An electron in a layer with image forces, a magnetic field and a Robin wall: local-energy bounds

In effective atomic units, H = −½ d²/dz² + 0.25/z + 8z² acts in the 1D continuum region 0 < z < 1, with ψ = 0 at z = 0 and ∂ψ/∂z = −2ψ at z = 1. The 1/z term is the repulsion from an image charge. A magnetic field B = 4 lies in the plane of the walls, and the momentum along them centres its parabola at z = 0. Bound E, the lowest level, from both sides.

Bounds, including intermediate ones, are rounded outwards (lower ones down, upper ones up). Gaps and shortfalls come from the printed numbers.

Since 0.25/z + 8z² ≥ 1.5, and the lowest level without it is at least 2.619, E ≥ 4.119.

Put z = x and write ψ = f(x). On 0 < x < 1,
  Hf = [−2x f″ + (1 + 32x³)f]/(4x).
The boundary conditions are f(0) = 0 and f′(1) = −2f(1). If f > 0 inside, E lies between the extremes of the local energy e = Hf/f (Barta). For e to stay finite, f needs f″(0) = ½f′(0).

For f = a₀ + a₁x + a₂x² + a₃x³ that means a₀ = 0, a₁ − 4a₂ = 0 and 2a₀ + 3a₁ + 4a₂ + 5a₃ = 0, so f = 20x + 5x² − 16x³ = x(20 + 5x − 16x²). Then e = (197 − 16x + 640x² + 160x³ − 512x⁴)/(80 + 20x − 64x²), which is least near x = 0.04 and greatest at x = 1, so 2.4 ≤ E ≤ 469/36.

Degree 4 allows:
  f = x(4 + x − 8x² + 4x³) = 4x + x² − 8x³ + 4x⁴,
  f′ = 4 + 2x − 24x² + 16x³,
  f″ = 2 − 48x + 48x²,
  4x·Hf = 97x² − 104x³ + 132x⁴ + 32x⁵ − 256x⁶ + 128x⁷,
  e = (97 − 104x + 132x² + 32x³ − 256x⁴ + 128x⁵)/(16 + 4x − 32x² + 16x³).
Expand both polynomials in x^j(1 − x)^(5 − j):
j | numerator | denominator | ratio
0 | 97 | 16 | 6.06
1 | 381 | 84 | 4.54
2 | 686 | 144 | 4.76
3 | 774 | 104 | 7.44
4 | 273 | 32 | 8.53
5 | 29 | 4 | 7.25
The denominators are positive, so f has no other zero and e is a weighted mean of the ratios. Rows 1 and 4, rounded outwards, prove 4.53 ≤ E ≤ 8.54. Subdivision sharpens that to 5.17 ≤ E ≤ 7.73, with e least near x = 0.25.

Degree 9 does better:
  f = x(100 + 25x − 210x² − 31x³ + 189x⁴ + 115x⁵ − 320x⁶ + 188x⁷ − 37x⁸) = 100x + 25x² − 210x³ − 31x⁴ + 189x⁵ + 115x⁶ − 320x⁷ + 188x⁸ − 37x⁹,
  f′ = 100 + 50x − 630x² − 124x³ + 945x⁴ + 690x⁵ − 2240x⁶ + 1504x⁷ − 333x⁸,
  f″ = 50 − 1260x − 372x² + 3780x³ + 3450x⁴ − 13440x⁵ + 10528x⁶ − 2664x⁷,
  4x·Hf = 2545x² + 534x³ − 4391x⁴ − 5911x⁵ + 20275x⁶ − 22368x⁷ + 11564x⁸ + 3643x⁹ − 10240x¹⁰ + 6016x¹¹ − 1184x¹²,
  e = (2545 + 534x − 4391x² − 5911x³ + 20275x⁴ − 22368x⁵ + 11564x⁶ + 3643x⁷ − 10240x⁸ + 6016x⁹ − 1184x¹⁰)/(400 + 100x − 840x² − 124x³ + 756x⁴ + 460x⁵ − 1280x⁶ + 752x⁷ − 148x⁸).
Expand both polynomials in x^j(1 − x)^(10 − j):
j | numerator | denominator | ratio
0 | 2545 | 400 | 6.3625
1 | 25984 | 4100 | 6.3376
2 | 114940 | 18060 | 6.3643
3 | 283585 | 44756 | 6.3362
4 | 435256 | 68768 | 6.3293
5 | 437879 | 68752 | 6.3690
6 | 291328 | 45820 | 6.3581
7 | 129194 | 20372 | 6.3417
8 | 37188 | 5844 | 6.3634
9 | 6282 | 988 | 6.3583
10 | 483 | 76 | 6.3553
Rows 4 and 5 prove 6.3293 ≤ E ≤ 6.3690. Subdivision sharpens that to 6.3461 ≤ E ≤ 6.3625, with e least near x = 0.35.

The next level is Δ ≈ 10.6 higher. Polynomials fitted to flatten e about a numerical solution's energy, checked exactly, give:
degree | lower | upper | gap/Δ | seconds
5 | 5.6 | 7.2 | 0.15 | 0.009
7 | 6.306 | 6.397 | 0.0086 | 0.01
9 | 6.3501 | 6.3524 | 2.2e-4 | 0.01
11 | 6.351194 | 6.351233 | 3.7e-6 | 0.02
14 | 6.35121289 | 6.35121364 | 7.1e-8 | 0.03

At E ≈ 6.351 the eigenfunction's series begins x + 0.25x² − 2.10x³ − 0.352x⁴ + 2.12x⁵, and f/100 begins x + 0.25x² − 2.1x³ − 0.31x⁴ + 1.89x⁵. The printed f of degree 9 has ⟨z⟩ ≈ 0.5634, against 0.5633 for the eigenfunction (both uncertified). Its bounds are 0.0015 Δ apart, while its mean energy is only 1.1e-7 Δ above E (from unrounded values). The comparison bound falls short of the best upper bound by 0.21 Δ (potential's minimum).

Local-energy bounds on the same level with ∂ψ/∂z = −σψ at z = 1:
σ | lower | upper
0 | 5.559 | 5.560
1 | 6.035 | 6.036
10 | 7.191 | 7.192
∞ (ψ = 0) | 7.715 | 7.716